The order of the low levels of Li₃⁷⁺ (isosceles triangle with apex angle 150°, R = 0.8 bohr)

Two electrons move in the continuum around fixed nuclei: Li(1) and Li(3) are each a distance R from Li(2), at an angle of 150°, where R = 0.8. In atomic units Ĥ = h₁ + h₂ + 1/r₁₂, with h = −∇²/2 − 3/r_Li(1) − 3/r_Li(2) − 3/r_Li(3). Energies omit the nuclear repulsion, 2·9/0.8 + 9/1.5455 ≈ 28.323. The point group is C2v, with Li(1) at (0, 0.77, −0.07), Li(2) at (0, 0, 0.14) and Li(3) at (0, −0.77, −0.07). Levels are numbered 1¹A₁, 2¹A₁, … in each sector. How much of their order can be proved?

Bounds are rounded outwards (lower ones down, upper ones up). Gaps come from the printed numbers.

The states of h below −1.8 are counted by the eigenvalues above 1 of its Birman–Schwinger kernel. Expanding that in 1950 Sturmians, with a bound on the rest, shows that eigenvalue number 32 is at most 0.976, so there are only 31: 13×a₁ + 8×b₂ + 7×b₁ + 3×a₂. Gaussian orbitals |i⟩ approximate those, and 5×a₁ + 3×b₁ + 3×b₂ + a₂ more allow for correlation. Bounds on their residuals prove h ≥ Σ eᵢ|i⟩⟨i| − 1.8(1 − P), where P projects on all 43. These are the main ones used below, with their radius about the centre of charge, their mean inverse distance from each kind of centre (which shows where they sit) and their e:

orbital | √⟨r²⟩ | ⟨1/r_Li(1)⟩ | ⟨1/r_Li(2)⟩ | e
1a₁ | 0.586 | 1.48 | 2.81 | −12.372
1b₂ | 0.865 | 2.01 | 1.32 | −9.904
2a₁ | 0.904 | 1.73 | 1.96 | −7.867
1b₁ | 0.998 | 0.98 | 1.27 | −6.196
3a₁ | 1.0 | 1.02 | 1.25 | −6.088
4a₁ | 1.4 | 0.86 | 0.96 | −4.856
2b₂ | 1.3 | 0.92 | 0.92 | −4.441
1a₂ | 1.4 | 0.90 | 0.87 | −4.368
3b₂ | 1.8 | 0.81 | 0.74 | −4.073

Without repulsion a configuration has its bare energy, the sum of its e. A state with an electron outside P is only known to lie above −12.372 − 1.8 = −14.172, a ceiling on every bound from these orbitals. Bazley's projection restores part of the repulsion: by Cauchy–Schwarz, 1/r₁₂ is at least the operator that is (Q r₁₂ Q)⁻¹ on a set Q of configurations and 0 elsewhere, so that replacement lowers every level. Here Q holds all 1849 products, and the true Ĥ in the same space gives upper bounds (27 s). Each gap is relative to the level's distance below the one-electron ion at −12.357.

level | leading configuration (uncertified) | its bare energy | lower | upper | gap
1¹A₁ | (1a₁)² 97% | −12.372 − 12.372 = −24.744 | −23.151 | −23.036 | 1.1%
1³B₂ | 1a₁ 1b₂ over 99% | −12.372 − 9.904 = −22.276 | −21.310 | −21.273 | 0.41%
1¹B₂ | 1a₁ 1b₂ 98% | −12.372 − 9.904 = −22.276 | −20.775 | −20.666 | 1.3%
1³A₁ | 1a₁ 2a₁ over 99% | −12.372 − 7.867 = −20.239 | −19.179 | −19.127 | 0.77%
2¹A₁ | 1a₁ 2a₁ 55% | −12.372 − 7.867 = −20.239 | −19.007 | −18.906 | 1.5%
3¹A₁ | (1b₂)² 54% | −9.904 − 9.904 = −19.808 | −18.265 | −18.094 | 3.0%
1³B₁ | 1a₁ 1b₁ 99% | −12.372 − 6.196 = −18.568 | −17.585 | −17.555 | 0.58%
2³A₁ | 1a₁ 3a₁ 99% | −12.372 − 6.088 = −18.460 | −17.485 | −17.453 | 0.63%
1¹B₁ | 1a₁ 1b₁ 97% | −12.372 − 6.196 = −18.568 | −17.418 | −17.356 | 1.2%
4¹A₁ | 1a₁ 3a₁ 96% | −12.372 − 6.088 = −18.460 | −17.314 | −17.242 | 1.5%
2³B₂ | 1b₂ 2a₁ 99% | −9.904 − 7.867 = −17.771 | −16.916 | −16.871 | 1.0%
3³A₁ | 1a₁ 4a₁ 98% | −12.372 − 4.856 = −17.228 | −16.449 | −16.418 | 0.76%
5¹A₁ | 1a₁ 4a₁ 97% | −12.372 − 4.856 = −17.228 | −16.393 | −16.340 | 1.3%
2¹B₂ | 1b₂ 2a₁ 73% | −9.904 − 7.867 = −17.771 | −16.310 | −16.177 | 3.5%
3³B₂ | 1a₁ 2b₂ 97% | −12.372 − 4.441 = −16.813 | −16.007 | −15.969 | 1.1%
1³A₂ | 1a₁ 1a₂ 97% | −12.372 − 4.368 = −16.740 | −15.955 | −15.919 | 1.0%
1¹A₂ | 1a₁ 1a₂ 93% | −12.372 − 4.368 = −16.740 | −15.954 | −15.915 | 1.1%
3¹B₂ | 1a₁ 2b₂ 71% | −12.372 − 4.441 = −16.813 | −15.954 | −15.873 | 2.3%
4³B₂ | 1a₁ 3b₂ 98% | −12.372 − 4.073 = −16.445 | −15.796 | −15.769 | 0.79%
4¹B₂ | 1a₁ 3b₂ 93% | −12.372 − 4.073 = −16.445 | −15.749 | −15.702 | 1.4%

The same calculation puts every other level at −15.354 or above, so exactly 11·1 + 9·3 = 38 states lie lower, counting each level's spin and spatial degeneracy. The proved order is 1¹A₁ < 1³B₂ < 1¹B₂ < 1³A₁ < 2¹A₁ < 3¹A₁ < 1³B₁ < 2³A₁ < 1¹B₁ < 4¹A₁ < 2³B₂ < 3³A₁ < 5¹A₁ < 2¹B₂ < 3³B₂ < {1³A₂, 1¹A₂, 3¹B₂} < 4³B₂ < 4¹B₂, with overlapping enclosures in braces. Repulsion puts 5¹A₁ below 2¹B₂, although 1a₁ 4a₁ starts 0.543 above 1b₂ 2a₁.

Separate Temple–Lehmann bounds with correlated Gaussians narrow 1¹A₁ to [−23.0423115, −23.0422897], 1³B₂ to [−21.2747517, −21.2747292] and 1¹B₂ to [−20.6726145, −20.6725785].

Where one configuration makes up at least half of both a triplet and a singlet of the same symmetry, the best of these enclosures test Hund's rule. The means are those of the pure configuration in each spin:

configuration | levels | ⟨r₁₂⟩ | ⟨1/r₁₂⟩ | singlet − triplet | lower level
1a₁ 1b₂ | 1³B₂, 1¹B₂ | 1.15, 0.775 | 1.00, 1.68 | [0.6021147, 0.6021732] | triplet
1a₁ 2a₁ | 1³A₁, 2¹A₁ | 1.04, 0.916 | 1.10, 1.71 | [0.120, 0.273] | triplet
1a₁ 1b₁ | 1³B₁, 1¹B₁ | 1.14, 1.01 | 1.03, 1.28 | [0.137, 0.229] | triplet
1a₁ 3a₁ | 2³A₁, 4¹A₁ | 1.14, 1.03 | 1.02, 1.27 | [0.139, 0.243] | triplet
1b₂ 2a₁ | 2³B₂, 2¹B₂ | 1.41, 0.820 | 0.875, 1.74 | [0.561, 0.739] | triplet
1a₁ 4a₁ | 3³A₁, 5¹A₁ | 1.41, 1.40 | 0.817, 0.919 | [0.025, 0.109] | triplet
1a₁ 2b₂ | 3³B₂, 3¹B₂ | 1.36, 1.35 | 0.864, 0.941 | [0.015, 0.134] | triplet
1a₁ 1a₂ | 1³A₂, 1¹A₂ | 1.39, 1.38 | 0.842, 0.903 | [−0.035, 0.040] | undecided
1a₁ 3b₂ | 4³B₂, 4¹B₂ | 1.74, 1.73 | 0.687, 0.775 | [0.020, 0.094] | triplet